20 free fermions in an undecomino

· A B · ·
· C D E F
· G H · ·
I J K · ·

A to K are unit squares. Spinless fermions fill the lowest 20 levels λₙ of the continuum −∇² in their union, which has hard walls. Bound each level and the total energy. Do these levels obey Pólya's conjecture?

Bounds are rounded outwards (lower ones down, upper ones up), and the levels' ratios to Pólya's bound are rounded down. Gaps and percentages come from the printed bounds.

With area 11, the Li–Yau bound on the sum is 2π×20²/11 ≥ 228.4. Cutting the region into rectangles, and freeing each side that isn't entirely wall, lowers every level. A rectangle's levels are π² times the sum of (half-waves/length)² along x and y:

piece | size | hard on | levels/π²
ABCDGH | 2×3 | left, top | (1/4)² + (1/6)² = 13/144; (1/4)² + (1/2)² = 5/16; (3/4)² + (1/6)² = 85/144; (1/4)² + (5/6)² = 109/144; (3/4)² + (1/2)² = 13/16; (3/4)² + (5/6)² = 181/144; (1/4)² + (7/6)² = 205/144; (5/4)² + (1/6)² = 229/144; (5/4)² + (1/2)² = 29/16; (3/4)² + (7/6)² = 277/144; (5/4)² + (5/6)² = 325/144; (1/4)² + (3/2)² = 37/16; too high: (3/4)² + (3/2)² = 45/16
EF | 2×1 | right, bottom, top | (1/4)² + 1 = 17/16; (3/4)² + 1 = 25/16; (5/4)² + 1 = 41/16; too high: (1/4)² + 2² = 65/16
IJK | 3×1 | left, right, bottom | (1/3)² + (1/2)² = 13/36; (2/3)² + (1/2)² = 25/36; 1 + (1/2)² = 5/4; (4/3)² + (1/2)² = 73/36; (1/3)² + (3/2)² = 85/36; too high: (2/3)² + (3/2)² = 97/36

Hard partitions raise every level:

piece | size | levels/π²
ABCDGHJK | 2×4 | (1/2)² + (1/4)² = 5/16; (1/2)² + (1/2)² = 1/2; (1/2)² + (3/4)² = 13/16; 1 + (1/4)² = 17/16; (1/2)² + 1 = 5/4; 1 + (1/2)² = 5/4; 1 + (3/4)² = 25/16; (1/2)² + (5/4)² = 29/16; 1 + 1 = 2; (3/2)² + (1/4)² = 37/16; (1/2)² + (3/2)² = 5/2; (3/2)² + (1/2)² = 5/2; 1 + (5/4)² = 41/16; (3/2)² + (3/4)² = 45/16; 1 + (3/2)² = 13/4; (3/2)² + 1 = 13/4; too high: (1/2)² + (7/4)² = 53/16
EF | 2×1 | (1/2)² + 1 = 5/4; 1 + 1 = 2; (3/2)² + 1 = 13/4; too high: (1/2)² + 2² = 17/4
I | 1×1 | 1 + 1 = 2; too high: 1 + 2² = 5

Crouzeix–Raviart levels μₙ on triangles of diameter at most h give 1/λₙ ≤ 1/μₙ + (0.1893h)² (Liu). This proves λ₂₂ ≥ 33.7, which lets the Lehmann–Goerisch method turn 21 piecewise polynomial Ritz functions into lower bounds. Level by level, there are four lower bounds and two upper ones:

n | ≥ cut | ≥ enclosing 5×4 box | ≥ Liu | ≥ Lehmann | ≤ Ritz | ≤ partitioned
1 | 0.89 | 1.01 | 2.85 | 2.8639 | 2.8640 | 3.09
2 | 3.08 | 2.19 | 4.67 | 4.6912 | 4.6913 | 4.94
3 | 3.56 | 2.86 | 7.67 | 7.7054 | 7.7055 | 8.02
4 | 5.82 | 4.04 | 8.93 | 9.0134 | 9.0135 | 10.49
5 | 6.85 | 4.16 | 10.30 | 10.3769 | 10.3770 | 12.34
6 | 7.47 | 5.94 | 11.97 | 12.0324 | 12.0325 | 12.34
7 | 8.01 | 6.02 | 12.25 | 12.3135 | 12.3136 | 12.34
8 | 10.48 | 6.93 | 13.65 | 13.7381 | 13.7383 | 15.43
9 | 12.33 | 7.13 | 15.38 | 15.4847 | 15.4849 | 17.89
10 | 12.40 | 8.78 | 16.66 | 16.7765 | 16.7766 | 19.74
11 | 14.05 | 9.10 | 17.71 | 17.8565 | 17.8566 | 19.74
12 | 15.42 | 10.26 | 19.60 | 19.7392 | 19.7393 | 19.74
13 | 15.69 | 10.48 | 21.30 | 21.5238 | 21.5240 | 22.83
14 | 17.88 | 11.44 | 23.01 | 23.2689 | 23.2691 | 24.68
15 | 18.98 | 11.86 | 23.96 | 24.2451 | 24.2454 | 24.68
16 | 20.01 | 12.33 | 24.49 | 24.7461 | 24.7464 | 25.30
17 | 22.27 | 13.42 | 26.20 | 26.5159 | 26.5164 | 27.76
18 | 22.82 | 14.82 | 26.93 | 27.2182 | 27.2187 | 32.08
19 | 23.30 | 15.42 | 30.06 | 30.4397 | 30.4415 | 32.08
20 | 25.29 | 15.81 | 31.26 | 31.6512 | 31.6553 | 32.08

Below, bracketing sums the cut and partitioned columns, and the finer Liu row and the last row sum theirs. The other rows are separate runs. Rows with a polynomial degree use Lehmann–Goerisch and Ritz, on meshes that are plain or graded towards the re-entrant corners. Liu's totals are compared with the last upper bound.

method | size | total ≥ | total ≤ | gap/upper | time
bracketing | 3 and 3 pieces | 266 | 378 | 30% | –
Liu, h = 0.35 | 492 edges | 308.2 | – | 12% | 0.1 s
Liu, h = 0.088 | 8304 edges | 348.8 | – | 0.97% | 1.7 s
degree 2 | 141 functions | no bound, as Ritz value 21 is 34.61 | 369.4 | – | 10 ms
degree 3 | 343 functions | 345.3 | 353.4 | 2.3% | 50 ms
degree 3, graded | 649 functions | 347.3 | 352.9 | 1.6% | 80 ms
degree 5, graded | 2751 functions | 352.2006 | 352.2099 | 0.0026% | 0.3 s

Pólya's λₙ ≥ 4πn/11 holds for all 20: in order, the levels are at least 2.50, 2.05, 2.24, 1.97, 1.81, 1.75, 1.53, 1.50, 1.50, 1.46, 1.42, 1.43, 1.44, 1.45, 1.41, 1.35, 1.36, 1.32, 1.40, 1.38 times as high. Summed, it would give 239.9, or 68% of the last upper bound.